Two electrons and a fixed charge of −1 in a cavity of radius 8, lowest ¹Pᵉ state: a lower bound from the local energy, built term by term

Electrons 1 and 2 move around a fixed centre of charge −1. Their distances from it are a and b, and from each other u, and ∇ acts on the coordinates of both. A hard wall confines them to a ≤ 8 and b ≤ 8. E is the lowest level with orbital angular momentum 1 and even parity whose spatial wave function is symmetric in 1 and 2. In atomic units
  H = −∇²/2 + V, with V = 1/a + 1/b + 1/u.
A large variational calculation gives E ≈ 1.267719 (computed). The task is to prove a lower bound without a basis set.

Use Hylleraas's coordinates s = a + b, t = a − b and u. Let p = ab, and let c = (a² + b² − u²)/(2ab) be the cosine of the angle at the centre. So V = 1/u + s/p, and the configurations are |t| ≤ u ≤ s, with a ≤ 8 and b ≤ 8. The Cartesian coordinates x₁, y₁, x₂, y₂ are measured from the centre. The lowest state with angular momentum 0 about the z axis is unique and has no nodes beyond those that its symmetry forces, so it is χ times a function of s, t and u that is even in t, where χ = (x₁y₂ − y₁x₂)st. As ∇²χ = 0, ∇²(χf) = χΔf, where Δf = ∇²f + 2∇χ·∇f/χ. Then
  |∇s|² = 2, |∇t|² = 2, |∇u|² = 2, ∇s·∇t = 0, ∇s·∇u = s(1 − c)/u, ∇t·∇u = t(1 + c)/u, Δs = 4/s + 4s/p, Δt = 4/t − 4t/p, Δu = 12/u.

The local energy of φ = χ exp(−S) is
  W = Hφ/φ = V + ΔS/2 − |∇S|²/2.
For any state ψ of this form, integration by parts gives ⟨ψ|H − W|ψ⟩ = ∫|∇ψ − ψ∇φ/φ|²/2 ≥ 0, so E ≥ inf W (Barta's inequality). Here S must be finite inside the region. It may have cusps, but no kink across a surface, which would add a delta function to W. W is concave in the coefficients of S, so optimizing them is a convex problem with one constraint for each configuration, and only a few constraints are active. Adding a multiple of f to S changes W at the rate Δf/2 − ∇S·∇f. It can raise the best bound by at most its coefficient times the sum of these rates, weighted by the active constraints' Lagrange multipliers. Limits are for ε → 0⁺. Where W diverges, the constraint is that its leading coefficient is not negative, and the rates are those of that coefficient. The rates use the printed coefficients. Multipliers and optimized values are only computed. The multipliers add up to 1, apart from those where W diverges, and negligible ones are left out. “Proved” means that W ≥ the bound, with its denominators cleared, was verified rigorously for all configurations by Bernstein subdivision. Proved bounds are rounded down, and the gaps and their percentages come from the bounds and E as printed.

Start with S = αs + βu + γ(ln(64 − a²) + ln(64 − b²)), for which
  ∂S/∂s = α − γa/(64 − a²) − γb/(64 − b²),
  ∂S/∂t = −γa/(64 − a²) + γb/(64 − b²),
  ∂S/∂u = β,
  ΔS = 4α/s + 12β/u + 4αs/p − 10γ/(64 − a²) − 4γa/(s(64 − a²)) − 4γa/(t(64 − a²)) − 4γa²/(64 − a²)² − 10γ/(64 − b²) − 4γb/(s(64 − b²)) + 4γb/(t(64 − b²)) − 4γb²/(64 − b²)².
With γ = −1, β = −0.08 and α = 0.3, E ≥ 1 is proved, which leaves a gap of 0.27 to the computed E.
At the optimum, the active constraints are:
  (1) s = 10.5, t = 0, u = 8.4 (106° apart as seen from the centre): multiplier 1
  (2) s = 8, t = 8 − ε, u = 8 (electron 2 at the centre, electron 1 at the wall, in line on opposite sides of the centre): ε²W → −2γ² − 2γ, multiplier 0.14

Each new term comes from a scan of simple ones, with constants sized from the variational wave function. Every candidate in turn is added, with all the coefficients roughly optimized, and one is picked by how much of the gap it closes, with a penalty for a long Δf. The other candidates shown are sampled afterwards, favouring those that gain, but leaving out any that beat it or nearly tie. Pairs of the candidates shown are tried too, though some may be skipped. A pair is kept only if it looks clearly better than those tried that include the term picked and have no tiny coefficient. The search also tries dropping a term that it added earlier, or changing any constant in it. These tries are reported only when they are adopted.

Round 1. About 100 candidates are tried for a term δf, including these:
  f = ln(300 + s² + t²), Δf = 48(350 + s² + t²)/(300 + s² + t²)².
  f = u²/(s + u), Δf = 4(7s³ − 5s²u − 5st² + t²u)/(s(s + u)(s² − t²)).
  f = a² + b², Δf = 28.
  f = t²u/(30 + s)², Δf = 4t²(4 + c)/(u(30 + s)²) + 12u/(30 + s)² − 8t²u/(p(30 + s)²) + 4st²(c − 1)/(u(30 + s)³) − 8t²u/(s(30 + s)³) − 8st²u/(p(30 + s)³) + 12t²u/(30 + s)⁴.
The rates are left out, because not all their weighted sums are reliable.
With all the coefficients optimized again:
  f | best δ | bound
  ln(300 + s² + t²) | 12 | 1.205
  u²/(s + u) | no gain (meaning under about 1% of what is left to gain)
  a² + b² | 0.061 | 1.239
  t²u/(30 + s)² | 4.3 | 1.130
Keep a² + b², so that S = αs + βu + γ(ln(64 − a²) + ln(64 − b²)) + δ(a² + b²).
With δ = 0.061, γ = −1, β = −0.1 and α = −0.36, E ≥ 1.237 is proved, which leaves a gap of 0.031.
At the optimum, the active constraints are:
  (1) s = 9.5, t = 3.9, u = 8.3 (116° apart as seen from the centre): multiplier 0.67
  (2) s = 11.1, t = 0.1, u = 6 (65° apart as seen from the centre): multiplier 0.33
  (3) s = 8, t = 8 − ε, u = 8 (electron 2 at the centre, electron 1 at the wall, in line on opposite sides of the centre): ε²W → −2γ² − 2γ, multiplier 0.071

Round 2. About 100 candidates are tried for a term ηf, including these:
  f = t²/(300 + s²), Δf = 12/(300 + s²) − 8t²/(p(300 + s²)) − 12t²/(300 + s²)² − 8s²t²/(p(300 + s²)²) + 16s²t²/(300 + s²)³.
  f = u/(30 + s), Δf = 12/(u(30 + s)) − 2s(1 − c)/(u(30 + s)²) − 4u/(s(30 + s)²) − 4su/(p(30 + s)²) + 4u/(30 + s)³.
  f = u²/(3 + s)², Δf = 28/(3 + s)² − 8s(1 − c)/(3 + s)³ − 8u²/(s(3 + s)³) − 8su²/(p(3 + s)³) + 12u²/(3 + s)⁴.
  f = t²u/(30 + s)³, Δf = 4t²(4 + c)/(u(30 + s)³) + 12u/(30 + s)³ − 8t²u/(p(30 + s)³) + 6st²(c − 1)/(u(30 + s)⁴) − 12t²u/(s(30 + s)⁴) − 12st²u/(p(30 + s)⁴) + 24t²u/(30 + s)⁵.
  f = (s² + t²)², Δf = 128(s² + t²).
  f = t²/(20 + u), Δf = 12/(20 + u) − 8t²/(p(20 + u)) − 4t²(4 + c)/(u(20 + u)²) + 4t²/(20 + u)³.
  f = a⁴ + b⁴, Δf = 22(s² + t²).
With all the coefficients optimized again:
  f | rates at (1), (2), (3) | weighted sum | best η | bound
  t²/(300 + s²) | −0.014, 0.014, 0 | −0.0048 | −0.77 | 1.2422
  u/(30 + s) | −0.00755, 0.0126, 0 | −0.00090 | −5.5 | 1.2421
  u²/(3 + s)² | −0.034, 0.044, 0 | −0.0083 | no gain
  t²u/(30 + s)³ | −0.00079, 0.00052, 0 | −0.00036 | −20 | 1.2422
  (s² + t²)² | 710, 1300, 0 | 900 | 0.000013 | 1.2479
  t²/(20 + u) | −0.19, 0.23, 0 | −0.051 | −0.057 | 1.2410
  a⁴ + b⁴ | −120, 540, 0 | 98 | 0.000078 | 1.2412
Keep (s² + t²)², so that S = αs + βu + γ(ln(64 − a²) + ln(64 − b²)) + δ(a² + b²) + η(s² + t²)².
With η = 0.000014, δ = 0.053, γ = −1, β = −0.08 and α = −0.334, E ≥ 1.2472 is proved, which leaves a gap of 0.021.
At the optimum, the active constraints are:
  (1) s = 10.6, t = 2.9, u = 7.6 (87° apart as seen from the centre): multiplier 0.82
  (2) s = 6, t = 0, u = 6 (in line on opposite sides of the centre): multiplier 0.18
  (3) s = 8, t = 8 − ε, u = 8 (electron 2 at the centre, electron 1 at the wall, in line on opposite sides of the centre): ε²W → −2γ² − 2γ, multiplier 0.053

Round 3. About 90 candidates are tried for a term ζf, including these:
  f = ln(1 + s − u), Δf = 4/(s(1 + s − u)) − 12/(u(1 + s − u)) + 4s/(p(1 + s − u)) − 4/(1 + s − u)² + 2s(1 − c)/(u(1 + s − u)²).
  f = t²/(3 + u)², Δf = 12/(3 + u)² − 8t²/(p(3 + u)²) − 8t²(4 + c)/(u(3 + u)³) + 12t²/(3 + u)⁴.
  f = st²/(30 + s² + t²), Δf = 12s/(30 + s² + t²) + 4t²/(s(30 + s² + t²)) − 4st²/(p(30 + s² + t²)) − 48st²/(30 + s² + t²)² − 8s³t²/(p(30 + s² + t²)²) + 8st⁴/(p(30 + s² + t²)²) + 16s³t²/(30 + s² + t²)³ + 16st⁴/(30 + s² + t²)³.
  f = t²/(30 + s²), Δf = 12/(30 + s²) − 8t²/(p(30 + s²)) − 12t²/(30 + s²)² − 8s²t²/(p(30 + s²)²) + 16s²t²/(30 + s²)³.
  f = t²/(3 + s)², Δf = 12/(3 + s)² − 8t²/(p(3 + s)²) − 8t²/(s(3 + s)³) − 8st²/(p(3 + s)³) + 12t²/(3 + s)⁴.
With all the coefficients optimized again:
  f | rates at (1), (2), (3) | weighted sum | best ζ | bound
  ln(1 + s − u) | −0.081, 0.67, 0 | 0.054 | 0.023 | 1.2487
  t²/(3 + u)² | −0.00087, 0.074, 0 | 0.013 | 0.21 | 1.2493
  st²/(30 + s² + t²) | −0.050, 0.55, 0 | 0.058 | 0.077 | 1.2494
  t²/(30 + s²) | 0.0019, 0.091, 0 | 0.018 | 0.69 | 1.2539
  t²/(3 + s)² | 0.0015, 0.074, 0 | 0.015 | 0.92 | 1.2542
Keep t²/(3 + s)², so that S = αs + βu + γ(ln(64 − a²) + ln(64 − b²)) + δ(a² + b²) + η(s² + t²)² + ζt²/(3 + s)².
With ζ = 0.9, η = 0.000033, δ = 0.035, γ = −1, β = −0.083 and α = −0.227, E ≥ 1.2538 is proved, which leaves a gap of 0.014.
At the optimum, the active constraints are:
  (1) s = 11.9, t = 0, u = 6.5 (66° apart as seen from the centre): multiplier 0.41
  (2) s = 8, t = 0, u = 8 (in line on opposite sides of the centre): multiplier 0.32
  (3) s = 9.2, t = 4.9, u = 9.2 (in line on opposite sides of the centre): multiplier 0.27
  (4) s = 8, t = 8 − ε, u = 8 (electron 2 at the centre, electron 1 at the wall, in line on opposite sides of the centre): ε²W → −2γ² − 2γ, multiplier 0.06

Round 4. About 90 candidates are tried for a term κf, including these:
  f = t²u/s², Δf = 4t²(3 + 2c)/(s²u) + 12u/s² + 4t²u/s⁴ − 16t²u/(s²p).
  f = su, Δf = 2s(7 − c)/u + 4u/s + 4su/p.
  f = u/(30 + s).
  f = s²u, Δf = 4s²(4 − c)/u + 12u + 8s²u/p.
  f = 1/(50 + s + u), Δf = −4/(s(50 + s + u)²) − 12/(u(50 + s + u)²) − 4s/(p(50 + s + u)²) + 8/(50 + s + u)³ + 4s(1 − c)/(u(50 + s + u)³).
With all the coefficients optimized again:
  f | rates at (1), (2), (3), (4) | weighted sum | best κ | bound
  t²u/s² | 0.275, 0.75, −1.85, 0 | −0.15 | −0.032 | 1.2562
  su | −1.4, 11, −2.7, 0 | 2.2 | 0.0048 | 1.2596
  u/(30 + s) | 0.0066, 0.0032, −0.018, 0 | −0.0011 | −7.3 | 1.2601
  s²u | −47, 180, 23, 0 | 45 | 0.00017 | 1.2574
  1/(50 + s + u) | 0.000135, −0.000244, 0.000135, 0 | 0.000014 | 350 | 1.2582
Keep u/(30 + s), so that S = αs + βu + γ(ln(64 − a²) + ln(64 − b²)) + δ(a² + b²) + η(s² + t²)² + ζt²/(3 + s)² + κu/(30 + s).
With κ = −7, ζ = 1.1, η = 0.000033, δ = 0.033, γ = −1, β = 0.087 and α = −0.24, E ≥ 1.2599 is proved, which leaves a gap of 0.0078.
At the optimum, the active constraints are:
  (1) s = 10.7, t = 3.2, u = 8.1 (94° apart as seen from the centre): multiplier 0.61
  (2) s = 8.4, t = 0, u = 5.9 (89° apart as seen from the centre): multiplier 0.35
  (3) s = 6.8, t = 4.4, u = 6.8 (in line on opposite sides of the centre): multiplier 0.04
  (4) s = 8, t = 8 − ε, u = 8 (electron 2 at the centre, electron 1 at the wall, in line on opposite sides of the centre): ε²W → −2γ² − 2γ, multiplier 0.036
  (5) s = 4 + ε, t = 4, u = 4 (electron 2 at the centre, in line on the same side of the centre): εW → 4α − 352ζ/343 − 4κ/289 + 2, multiplier 0.0032

Round 5. About 80 candidates are tried for a term νf, including these:
  f = t²/(20 + u)², Δf = 12/(20 + u)² − 8t²/(p(20 + u)²) − 8t²(4 + c)/(u(20 + u)³) + 12t²/(20 + u)⁴.
  f = t²/(3 + u)².
  f = u²/(3 + s), Δf = 28/(3 + s) − 4s(1 − c)/(3 + s)² − 4u²/(s(3 + s)²) − 4su²/(p(3 + s)²) + 4u²/(3 + s)³.
One more from the sample is left out, because its weighted sum of rates is unreliable.
With all the coefficients optimized again:
  f | rates at (1), (2), (3), (4), (5) | weighted sum | best ν | bound
  t²/(20 + u)² | −0.0030, 0.0089, −0.019, 0, −0.056 | 0.00035 | 0.75 | 1.2602
  t²/(3 + u)² | −0.013, 0.076, −0.15, 0, −0.65 | 0.011 | 0.20 | 1.2611
  u²/(3 + s) | −0.29, 0.69, −0.091, 0, −1.3 | 0.057 | 0.0020 | 1.2602
Keep t²/(3 + u)², so that S = αs + βu + γ(ln(64 − a²) + ln(64 − b²)) + δ(a² + b²) + η(s² + t²)² + ζt²/(3 + s)² + κu/(30 + s) + νt²/(3 + u)².
With ν = 0.2, κ = −8, ζ = 1.1, η = 0.000038, δ = 0.0274, γ = −1, β = 0.113 and α = −0.2083, E ≥ 1.2609 is proved, which leaves a gap of 0.0068.
At the optimum, the active constraints are:
  (1) s = 11.1, t = 2.9, u = 8.1 (90° apart as seen from the centre): multiplier 0.52
  (2) s = 8.3, t = 3, u = 6.1 (87° apart as seen from the centre): multiplier 0.32
  (3) s = 8.6, t = 0, u = 6.8 (105° apart as seen from the centre): multiplier 0.16
  (4) s = 8, t = 8 − ε, u = 8 (electron 2 at the centre, electron 1 at the wall, in line on opposite sides of the centre): ε²W → −2γ² − 2γ, multiplier 0.04
  (5) s = 3.6 + ε, t = 3.6, u = 3.6 (electron 2 at the centre, in line on the same side of the centre): εW → 4α − 1360ζ/1331 − 5κ/392 − 80ν/121 + 2, multiplier 0.0041

Round 6. About 60 candidates are tried for a term τf, including these:
  f = t²/(s + u), Δf = 4(3s³u − 5s²t² − 9st²u + t⁴)/(su(s + u)(s² − t²)).
  f = s²u.
  f = u²/(20 + u), Δf = 28/(20 + u) − 20u/(20 + u)² + 4u²/(20 + u)³.
  f = t²/(10 + s)², Δf = 12/(10 + s)² − 8t²/(p(10 + s)²) − 8t²/(s(10 + s)³) − 8st²/(p(10 + s)³) + 12t²/(10 + s)⁴.
The rates are left out, because not all their weighted sums are reliable.
With all the coefficients optimized again:
  f | best τ | bound
  t²/(s + u) | no gain
  s²u | no gain
  u²/(20 + u) | 0.11 | 1.2633
  t²/(10 + s)² | 0.79 | 1.2613
Keep u²/(20 + u), so that S = αs + βu + γ(ln(64 − a²) + ln(64 − b²)) + δ(a² + b²) + η(s² + t²)² + ζt²/(3 + s)² + κu/(30 + s) + νt²/(3 + u)² + τu²/(20 + u).
With τ = 0.11, ν = 0.2, κ = −2.7, ζ = 1.16, η = 0.000039, δ = 0.0268, γ = −0.999, β = −0.076 and α = −0.1784, E ≥ 1.2631 is proved, which leaves a gap of 0.0046.

In all, S = −0.1784s − 0.076u − 0.999(ln(64 − a²) + ln(64 − b²)) + 0.0268(a² + b²) + 0.000039(s² + t²)² + 1.16t²/(3 + s)² − 2.7u/(30 + s) + 0.2t²/(3 + u)² + 0.11u²/(20 + u)
gives E ≥ 1.2631. The gap is 1.7% of the first one. Optimized, all the terms give 1.2633, and leaving out one that was added earlier would give:
  without a² + b²: 1.241
  without (s² + t²)²: 1.244
  without t²/(3 + s)²: 1.2545
  without u/(30 + s): 1.2612
  without t²/(3 + u)²: 1.2602